Cutting a C₁₃H₁₃ cation with one hexagon into fragments: lower bounds in the extended Hubbard model

The neutral parent is C₁₃H₁₃, with the SMILES [CH2]C=CC1=CC=CC(=CC=C)C1=C. Its 13 carbons, numbered in that order, have one π orbital each, and the 13 bonds are 1–2–…–11, 12–13, 4–12 and 8–12. The Hamiltonian is H = −t Σ hᵢⱼ + U Σ nᵢ↑nᵢ↓ + V Σ (nᵢ − 1)(nⱼ − 1), where hᵢⱼ = Σσ (c†ᵢσ cⱼσ + h.c.) hops along a bond. Here t = 1, U = 12 and V = 1.5 on the bonds, so energies are in units of t.

We bound E₀, the lowest energy of this finite lattice model with 12 π electrons, using interacting pieces of at most six atoms.

Bounds are rounded outwards (lower ones down, upper ones up). Gaps and percentages come from the printed numbers.

From above, the best determinant found, with Sᶻ = 1, gives −3.658 and a matrix-product state of bond dimension 200 gives E₀ ≤ −5.149, with a hopping energy of −7.83. For a lower bound, put xᵢ = nᵢ − 1 and qᵢ = xᵢ²/2. Since Σxᵢ = −1, the on-site terms equal 12Σqᵢ − 6, and any multiple μ(Σxᵢ + 1) can be subtracted. If H is cut into pieces, E₀ is at least the sum of their lowest eigenvalues, each taken over all electron numbers N and spins S (Anderson's bound).

Start with the bonds. Each term is shared equally among those of the 13 pieces that contain it. Here μ = −5.4, which leaves a constant of −0.6. Like pieces share a row.

piece | how many | N, S | energy ≥
−h₁₂ + 12q₁ + 6q₂ + 5.4x₁ + 2.7x₂ + 1.5x₁x₂ | 2 | 1, 1/2 | −0.5612
−h₂₃ + 6(q₂ + q₃) + 2.7(x₂ + x₃) + 1.5x₂x₃ | 4 | 2, 0 | −0.7604
−h₃₄ + 6q₃ + 4q₄ + 2.7x₃ + 1.8x₄ + 1.5x₃x₄ | 4 | 2, 0 | −0.9396
−h₄,₁₂ + 4(q₄ + q₁₂) + 1.8(x₄ + x₁₂) + 1.5x₄x₁₂ | 2 | 2, 0 | −1.1085
−h₁₂,₁₃ + 4q₁₂ + 12q₁₃ + 1.8x₁₂ + 5.4x₁₃ + 1.5x₁₂x₁₃ | 1 | 2, 0 | −0.7349

So E₀ ≥ −0.6 − 2×0.5612 − 4×0.7604 − 4×0.9396 − 2×1.1085 − 0.7349 = −11.4743. The pieces' ground states disagree: ⟨q₂⟩ is 0.063 in {2, 3} but 0.287 in {1, 2} (the symmetry-averaged trial state has 0.037). Moving a little of a term to the piece where it contributes the higher energy raises the sum.

The next table tunes the shares, then adds a free-electron piece that spans the whole graph (its minimum is −Σ|one-electron levels|), and then lets overlapping pieces trade terms Sᵢ·Sⱼ, xᵢxⱼ and longer hops that cancel in the sum. Each entry has its own tuned μ. A piece that lies inside a larger one is dropped. A linking piece is a bond that those rings miss, with its neighbours if that makes at most six.

pieces | how many | atoms in each | equal | tuned | free piece | trades | gap/hopping energy | seconds
bonds | 13 | 2 | −11.48 | −11.35 | −10.44 | −10.44 | 68% | 1.3
stars (an atom and its neighbours) | 10 | 3–4 | −7.30 | −6.33 | −6.33 | −6.32 | 15% | 3.0
connected triples | 16 | 3 | −7.91 | −7.19 | −7.19 | −7.18 | 26% | 4.1
hexagons with linking pieces | 6 | 4–6 | −6.95 | −5.91 | −5.91 | −5.82 | 8.6% | 12
connected sets of four | 23 | 4 | −7.98 | −6.10 | −6.10 | −6.05 | 12% | 14
bonds with all their neighbours | 10 | 4–6 | −7.05 | −5.87 | −5.87 | −5.81 | 8.4% | 16

For the bonds with all their neighbours, the three steps remove 62%, 0% and 3% of the equal shares' gap.

Here is a whole certificate on the bonds with all their neighbours, with the shares from the column “tuned” rounded. Here μ = −4.45, which leaves a constant of −1.55. Two pieces are left with no terms. Copies are images under the symmetry (1↔11, 2↔10, 3↔9, 4↔8, 5↔7). A piece's slack is its mean in the symmetry-averaged trial state less its bound.

piece | copies | N, S | energy ≥ | slack
−(h₁₂ + h₂₃) − 0.35h₃₄ + 12(q₁ + q₂) + 8.05q₃ + 1.55q₄ + 4.45(x₁ + x₂) + 3.05x₃ + 0.65x₄ + 1.5(x₁x₂ + x₂x₃) + 0.1x₃x₄ | 2 | 4, 0 | −0.729 | 0.087
−0.2h₃₄ − 0.3h₄₅ − 0.15h₄,₁₂ − 0.1h₅₆ + 1.2q₃ + 2.55q₄ + 2.65q₅ + q₆ + 0.55q₁₂ + 0.4x₃ + 0.9x₄ + x₅ + 0.45x₆ + 0.2x₁₂ + 0.4(x₃x₄ + x₄x₅) + 0.2x₄x₁₂ + 0.5x₅x₆ | 2 | 4, 1 | −0.268 | 0.071
−0.45(h₃₄ + h₄₅) − 0.6h₄,₁₂ − 0.25h₈,₁₂ − 0.5h₁₂,₁₃ + 2.75(q₃ + q₅) + 6.25q₄ + 0.65q₈ + 5.45q₁₂ + 6q₁₃ + x₃ + 2.3x₄ + 1.05x₅ + 0.2x₈ + 2.025x₁₂ + 2.225x₁₃ + x₃x₄ + 0.95x₄x₅ + 1.35x₄x₁₂ − 0.05x₈x₁₂ + 0.75x₁₂x₁₃ | 2 | 5, 1/2 | −0.759 | 0.141
−0.25h₄₅ − 0.55h₅₆ − 0.35h₆₇ + q₄ + 4.4q₅ + 5q₆ + 2.2q₇ + 0.4x₄ + 1.5x₅ + 1.775x₆ + 0.9x₇ + 0.15x₄x₅ + 0.5(x₅x₆ + x₆x₇) | 2 | 3, 1/2 | −0.422 | 0.079

So E₀ ≥ −1.55 − 2×0.729 − 2×0.268 − 2×0.759 − 2×0.422 = −5.906. The slacks of all copies add up to 0.756, which is this certificate's gap up to rounding, and 37% of that lies in the piece on {3, 4, 5, 8, 12, 13} and its image. The best entry in the table of all the cuts gives −5.81 ≤ E₀ ≤ −5.149.